A sum of squares for a compass model in a field on an infinite chain of period two

Each site has a spin ½ with Pauli matrices X, Y, Z, and a string is a product of these. H is the sum of h over all shifts of the site numbers by multiples of 2. Enclose the ground-state energy per cell, e₀, for
  (a) h = −4X₁X₂ − 4Z₂Z₃ − Y₁ − Y₂
  (b) h = 2X₁X₂ + 2Z₂Z₃ − 2X₁ − X₂
  (c) h = 2Z₁Z₂ + X₂X₃ − X₁ − X₂ − Z₁ − Z₂

Bounds are rounded outwards (lower ones down, upper ones up). Unless stated otherwise, percentages come from the rounded numbers as printed.

(a) Giving each term its own lowest eigenvalue, e₀ ≥ −10. The aim is to write the energy as a constant plus squares A†A, whose means cannot be negative. H is unchanged by shifts. Average the ground state over them, and write ≃ between operators that then have equal means. In A†A, two strings with real coefficients leave a cross term only if they commute, and a relative factor i reverses that. Take
  A₁ = 7 − 4X₁X₂ − 8Z₂Z₃ − 2Y₂ − iZ₁X₂ + 3iZ₂Y₃X₄
    A₁†A₁ = 143 − 56X₁X₂ − 112Z₂Z₃ − 28Y₂ + 8Y₁ − 24X₁Y₂Y₃X₄ − 16Z₁Y₂Z₃ − 48X₃X₄ + 4Z₁Z₂ + 12X₂Y₃X₄ ≃ 143 − 104X₁X₂ − 112Z₂Z₃ − 28Y₂ + 8Y₁ − 24X₁Y₂Y₃X₄ − 16Z₁Y₂Z₃ + 4Z₁Z₂ + 12X₂Y₃X₄
  A₂ = 2Z₂Z₃ − 2X₃X₄ + iX₂Z₃ + iX₃Z₄ − 2iX₁Y₂Z₃ − 2iX₃Y₄Z₅
    A₂†A₂ = 18 − 4Y₂ − 4Z₂Y₃Z₄ − 8X₁X₂ + 8Z₂Y₃Y₄Z₅ − 4X₂Y₃X₄ − 4Y₄ + 8X₁Y₂Y₃X₄ − 8Z₄Z₅ ≃ 18 − 8Y₂ − 4Z₂Y₃Z₄ − 8X₁X₂ + 8Z₂Y₃Y₄Z₅ − 4X₂Y₃X₄ + 8X₁Y₂Y₃X₄ − 8Z₂Z₃
  A₃ = 8 − 10X₃X₄ − 2Z₄Z₅ − Y₄ + 4iZ₃X₄ − 6iZ₂Y₃X₄
    A₃†A₃ = 221 − 160X₃X₄ − 32Z₄Z₅ − 16Y₄ − 80Y₃ − 120Z₂Z₃ + 16Z₃Y₄Z₅ − 24Z₂Y₃Y₄Z₅ − 8Z₃Z₄ + 12Z₂Y₃Z₄ ≃ 221 − 160X₁X₂ − 152Z₂Z₃ − 16Y₂ − 80Y₁ + 16Z₁Y₂Z₃ − 24Z₂Y₃Y₄Z₅ − 8Z₁Z₂ + 12Z₂Y₃Z₄
Let W = A₁†A₁ + 3A₂†A₂ + A₃†A₃, and compare it with the energy term by term:
operator | coefficient in W | in 72h
X₁X₂ | −104 + 3·(−8) − 160 = −288 | −288
Z₂Z₃ | −112 + 3·(−8) − 152 = −288 | −288
Y₁ | 8 − 80 = −72 | −72
Y₂ | −28 + 3·(−8) − 16 = −68 | −72
X₁Y₂Y₃X₄ | −24 + 3·8 = 0 | 0
Z₁Y₂Z₃ | −16 + 16 = 0 | 0
Z₁Z₂ | 4 − 8 = −4 | 0
X₂Y₃X₄ | 12 + 3·(−4) = 0 | 0
Z₂Y₃Z₄ | 3·(−4) + 12 = 0 | 0
Z₂Y₃Y₄Z₅ | 3·8 − 24 = 0 | 0
1 | 143 + 3·18 + 221 = 418 | 0
So 72h ≃ W − 418 − 4Y₂ + 4Z₁Z₂. As ⟨W⟩ ≥ 0 and no string's mean exceeds 1 in size, e₀ ≥ (−418 − 4 − 4)/72 = −71/12 ≥ −5.9167.

For an upper bound, take the state (unnormalized, with Z = 1 on ↑), repeated every two sites:
  7|↑↑⟩ + (−4 + i)|↑↓⟩ + (−4 + i)|↓↑⟩ + (6 − 4i)|↓↓⟩ on sites 2 and 3, with ⟨X₂⟩ = ⟨X₃⟩ = −112/135, ⟨Y₂⟩ = ⟨Y₃⟩ = 34/135, ⟨Z₂Z₃⟩ = 67/135
A term's mean is the product of its parts' means in the blocks. This gives ⟨h⟩ = −4·(−112/135)·(−112/135) − 4·(67/135) − 34/135 − 34/135 ≤ −5.2420.

Hence −5.9167 ≤ e₀ ≤ −5.2420, a gap of 13% of the trial energy's depth below the spectrum's mean (at 0). A ring of 12 sites gives −5.620 (uncertified). Of the unrounded lower bound's slack in that ring, in shares rounded to add up, the squares in turn hold 32%, 20%, 30%, and the leftover terms 18%.

(b) Term by term, e₀ ≥ −7. Average as before. Take
  A₁ = 2 + 2Z₂Z₃ − 2X₃ − X₄ + iZ₂Y₃X₄
    A₁†A₁ = 14 + 8Z₂Z₃ − 8X₃ − 4X₄ + 8X₃X₄ ≃ 14 + 8Z₂Z₃ − 8X₁ − 4X₂ + 8X₁X₂
Let W = A₁†A₁:
operator | in W | in 4h
X₁X₂ | 8 | 8
Z₂Z₃ | 8 | 8
X₁ | −8 | −8
X₂ | −4 | −4
1 | 14 | 0
So 4h ≃ W − 14. As ⟨W⟩ ≥ 0, e₀ ≥ −7/2 = −3.5.

For an upper bound, start from the uniform mixture with X₁ = 1, X₁X₂ = −1, repeated every two sites. With c = cos θ and s = sin θ, U = exp(iθG/2) has U†PU = cP + i·sPG if P anticommutes with G. Apply U, with all its repeats, for
  G = Z₂Y₃, c₁ = 12/13, s₁ = −5/13
Only products of the fixed strings have nonzero means in the starting state, so ⟨X₁X₂⟩ = −c₁² = −144/169, ⟨Z₂Z₃⟩ = s₁ = −5/13, ⟨X₁⟩ = c₁ = 12/13, ⟨X₂⟩ = −c₁ = −12/13. This gives ⟨h⟩ = 2·(−144/169) + 2·(−5/13) − 2·(12/13) + 12/13 = −574/169 ≤ −3.3964.

Hence −3.5 ≤ e₀ ≤ −3.3964, a gap of 3.1% of the trial energy's depth below the spectrum's mean (at 0). A ring of 12 sites gives −3.405.

(c) Term by term, e₀ ≥ −7. Average as before. Take
  A₁ = 7 + 6Z₁Z₂ + 2X₂X₃ − 3X₂ − 3Z₁ − 3Z₂
    A₁² = 116 + 102Z₁Z₂ + 28X₂X₃ − 42X₂ − 78Z₁ − 78Z₂ − 12X₃ − 12Z₁X₂X₃ + 18Z₁X₂ ≃ 116 + 102Z₁Z₂ + 28X₂X₃ − 42X₂ − 78Z₁ − 78Z₂ − 12X₁ − 12Z₁X₂X₃ + 18Z₁X₂
  A₂ = 11 + 6X₂X₃ − 2X₂ + 9Z₃Z₄ − 6X₃ − 3iY₄ − 2iY₃Z₄ + 2iY₄X₅
    A₂†A₂ = 295 + 156X₂X₃ − 116X₂ + 174Z₃Z₄ − 192X₃ − 12X₂Z₃Z₄ − 54Z₃X₄ + 36Z₃X₄X₅ − 12X₅ ≃ 295 + 156X₂X₃ − 116X₂ + 174Z₁Z₂ − 204X₁ − 12X₂Z₃Z₄ − 54Z₁X₂ + 36Z₁X₂X₃
Let W = 3A₁² + A₂†A₂:
operator | in W | in 240h
Z₁Z₂ | 3·102 + 174 = 480 | 480
X₂X₃ | 3·28 + 156 = 240 | 240
X₁ | 3·(−12) − 204 = −240 | −240
X₂ | 3·(−42) − 116 = −242 | −240
Z₁ | 3·(−78) = −234 | −240
Z₂ | 3·(−78) = −234 | −240
Z₁X₂X₃ | 3·(−12) + 36 = 0 | 0
Z₁X₂ | 3·18 − 54 = 0 | 0
X₂Z₃Z₄ | −12 | 0
1 | 3·116 + 295 = 643 | 0
So 240h ≃ W − 643 + 2X₂ − 6Z₁ − 6Z₂ + 12X₂Z₃Z₄. Thus e₀ ≥ (−643 − 2 − 6 − 6 − 12)/240 = −2.7875.

For an upper bound, take the state, repeated every two sites:
  2|↑↑⟩ + 4|↑↓⟩ + 6|↓↑⟩ + |↓↓⟩ on sites 1 and 2, with ⟨X₁⟩ = 32/57, ⟨Z₁⟩ = −17/57, ⟨X₂⟩ = 28/57, ⟨Z₂⟩ = 23/57, ⟨Z₁Z₂⟩ = −47/57
This gives ⟨h⟩ = 2·(−47/57) + (28/57)·(32/57) − 32/57 − 28/57 + 17/57 − 23/57 = −8224/3249 ≤ −2.5312.

Hence −2.7875 ≤ e₀ ≤ −2.5312, a gap of 10% of the trial energy's depth below the spectrum's mean (at 0). A ring of 12 sites gives −2.609. The squares hold 21%, 31%, and the leftover terms 48%.